Delsarte–Yudin and Cohn–Woo three-point bounds for 14 particles on the sphere S⁴ with the Yukawa repulsion exp(−2r)/r

N = 14 classical particles lie on the unit sphere in ℝ⁵, and r is the chord between two. The energy E sums exp(−2r)/r over all 91 pairs, and E₀ is its minimum.

Bounds are rounded outwards (lower ones down, upper ones up). The percentages that pairs and triples leave or close come from the printed bounds, and shares of the slack are rounded so that they add up.

Write exp(−2r)/r as f(t), with t = x·y = 1 − r²/2. The zonal polynomials of S⁴ are P₁ = t, P₂ = (5t² − 1)/4, P₃ = (7t³ − 3t)/4, P₄ = (21t⁴ − 14t² + 1)/8, … By the addition theorem, each structure factor S_k = 1 + (1/7) Σ_pairs P_k(t) is a sum of squares. For h = Σ c_k P_k,
E = 98 c₀ − 7 h(1) + Σ_pairs (f − h) + 7 Σ_(k≥1) c_k S_k,
so E₀ ≥ 98 c₀ − 7 h(1) if h ≤ f and c₁, c₂, … ≥ 0.

Where should h touch f? The uniform moments are ⟨t^j⟩ = 0, 1/5, 0, 3/35, … If S₁ to S_m vanished, a particle's 13 partners would have Σ t^j = 14⟨t^j⟩ − 1 = −1, 9/5, −1, 1/5, … up to j = m. Rule m, the Gauss or Radau quadrature for these sums, puts w partners at each root t of a polynomial. As f's derivatives are nonnegative, its Hermite interpolant there is an h ≤ f. Each has c_k ≥ 0, and proves E₀ ≥ 7 Σ w f. The last column is the rule's own 1 + Σ w P_(m+1)(t), which no real configuration can make negative. All entries are calculated from the unrounded t and w.
m | polynomial | t (w) | f(t) | lower bound | S_(m+1)
1 | 13t + 1 | −1/13 (13) | 0.03620 | 3.293 | −2.2
2 | (t + 1)(15t − 1) | −1 (1.75), 1/15 (11.25) | 0.009158, 0.04762 | 3.861 | −1.3
3 | 10t² + 5t − 1 | −0.653 (3.71), 0.153 (9.29) | 0.01449, 0.05690 | 4.0769 | 1.3
At m = 4, the rule has a root outside (−1, 1). Rule 3 has S₅ = 2.3, S₆ = 0.45, S₇ = 0.31, S₈ = 1.3, S₉ = 1.2, and nothing negative up to k = 16, so by duality those degrees add nothing.

For an explicit h of degree 3, round the nodes to −0.7, −0.7, 0.2, 0.2 (doubled where h is tangent). Calculated unrounded and shown to 6 decimals, f's divided differences are
order 0: 0.013573, 0.013573, 0.062987, 0.062987
order 1: 0.018713, 0.054905, 0.138958
order 2: 0.040213, 0.093393
order 3: 0.059088
h = 0.013573 + 0.018713(t + 0.7) + 0.040213(t + 0.7)² + 0.059088(t + 0.7)²(t − 0.2)
= 0.040586 + 0.08742t + 0.111119t² + 0.059088t³
= 0.062809 + 0.112744 P₁ + 0.088895 P₂ + 0.033765 P₃.
Here f − h = (t + 0.7)²(t − 0.2)² f⁽⁴⁾(ξ)/24 ≥ 0, h(1) = 0.298213 and E₀ ≥ 4.067.

Could real particles follow rule 3? Call its shells A, B. The polynomials ℓ_a = Σ ℓ_ak P_k that are 1 on shell a and 0 on the others are 0.1899 − 1.2403 P₁, 0.8101 + 1.2403 P₁. Sums of their products would be uniform averages, so a pair in shell c, at t, would carry 14 Σ ℓ_ak ℓ_bk P_k(t)/n_k − ℓ_a(1)δ_bc − ℓ_b(1)δ_ac triangles with the other sides a and b, where n_k = 1, 5 counts harmonics. The table uses the unrounded t and ℓ.
ab on c | Gram determinant | count
AA on A | −0.837 | −0.208
AB on A | 0.254 | 2.917
BB on A | 0.496 | 6.374
AA on B | 0.254 | 1.165
AB on B | 0.496 | 2.545
BB on B | 0.937 | 5.746
The count is negative for AA on A. About one particle, each of its B partners would see others at azimuthal cosines −0.693 (×2.545), 0.133 (×5.746), so (from the unrounded values) their structure factors on S³ would start 0, 0, 0.33, 1.37, 2.28, 0.2.

For three distinct particles x, y, z let u = x·y, v = x·z, p = y·z − uv and q = (1 − u²)(1 − v²). The zonal polynomials of the azimuths about x become Q₀ = 1, Q₁ = p, Q₂ = (4p² − q)/3, Q₃ = 2p³ − pq, Q₄ = (16p⁴ − 12p²q + q²)/5, Q₅ = (16p⁵ − 16p³q + 3pq²)/3, … Averaged over triples, M_k[i, j] = 12⟨u^i v^j Q_k⟩ + ⟨u^(i+j) (1 − u²)^k⟩ is positive semidefinite, by the same addition theorem, and the Gram determinant requires q ≥ p². A semidefinite program adds this up to total degree D, and interval arithmetic verifies its bound.
D | moments | nearest shells t (w) with w > 0.06, uncertified | lower bound | seconds
6 | 22 | −1 (0.2), −0.63 (3.5), −0.06 (1.1), 0.17 (8.2) | 4.0918 | 0.1
8 | 40 | −0.65 (3.5), −0.23 (0.8), 0.15 (7.5), 0.27 (1.2) | 4.1192 | 0.2
10 | 66 | −0.74 (0.6), −0.61 (3.3), −0.04 (1.1), 0.18 (8), 0.33 (0.1) | 4.1201 | 0.4
12 | 101 | −0.61 (4.1), 0.17 (8.9) | 4.1205 | 1.1
14 | 146 | −0.61 (4.1), 0.17 (8.9) | no gain | 11
16 | 203 | −0.61 (4.1), 0.17 (8.9) | no gain | 11

The best of 1000 numerical descents has, numerically, 6 kinds of site (6 + 3 + 2 + 1 + 1 + 1), with t from −0.908 to 0.287. Its verified energy gives 4.1205 ≤ E₀ ≤ 4.1443. Random positions average 8.250, so the correlation energy (the amount that the upper bound saves) is 4.106. Pairs alone leave 1.6% of the correlation energy. Triples close 22.1% of that at D = 6, 62.8% at D = 8, 64.1% at D = 10, 64.7% at D = 12, 64.7% at D = 14 and 64.7% at D = 16, leaving 0.58%.

At D = 8 the gain over pairs (uncertified) falls to 66% without M₀, 34% without M₁ and 68% without M₂. It stays above 95% without any one of q ≥ p², M₃ and M₄. At D = 14, S₁ to S₅ are 0, 0, 0.19, 1.0, 2.3 in the relaxed optimum (where 0 means under 10⁻⁴) and 1.8×10⁻⁵, 0.013, 0.15, 1.2, 1.9 in the trial. On the trial, the certificate's slack comes from penalized triangles (53%), M₁ (26%), M₂ (13%) and smaller terms (8%). No pair's slack can exceed the gap, so interval bounds on it show that a ground state has every r ≥ 0.71.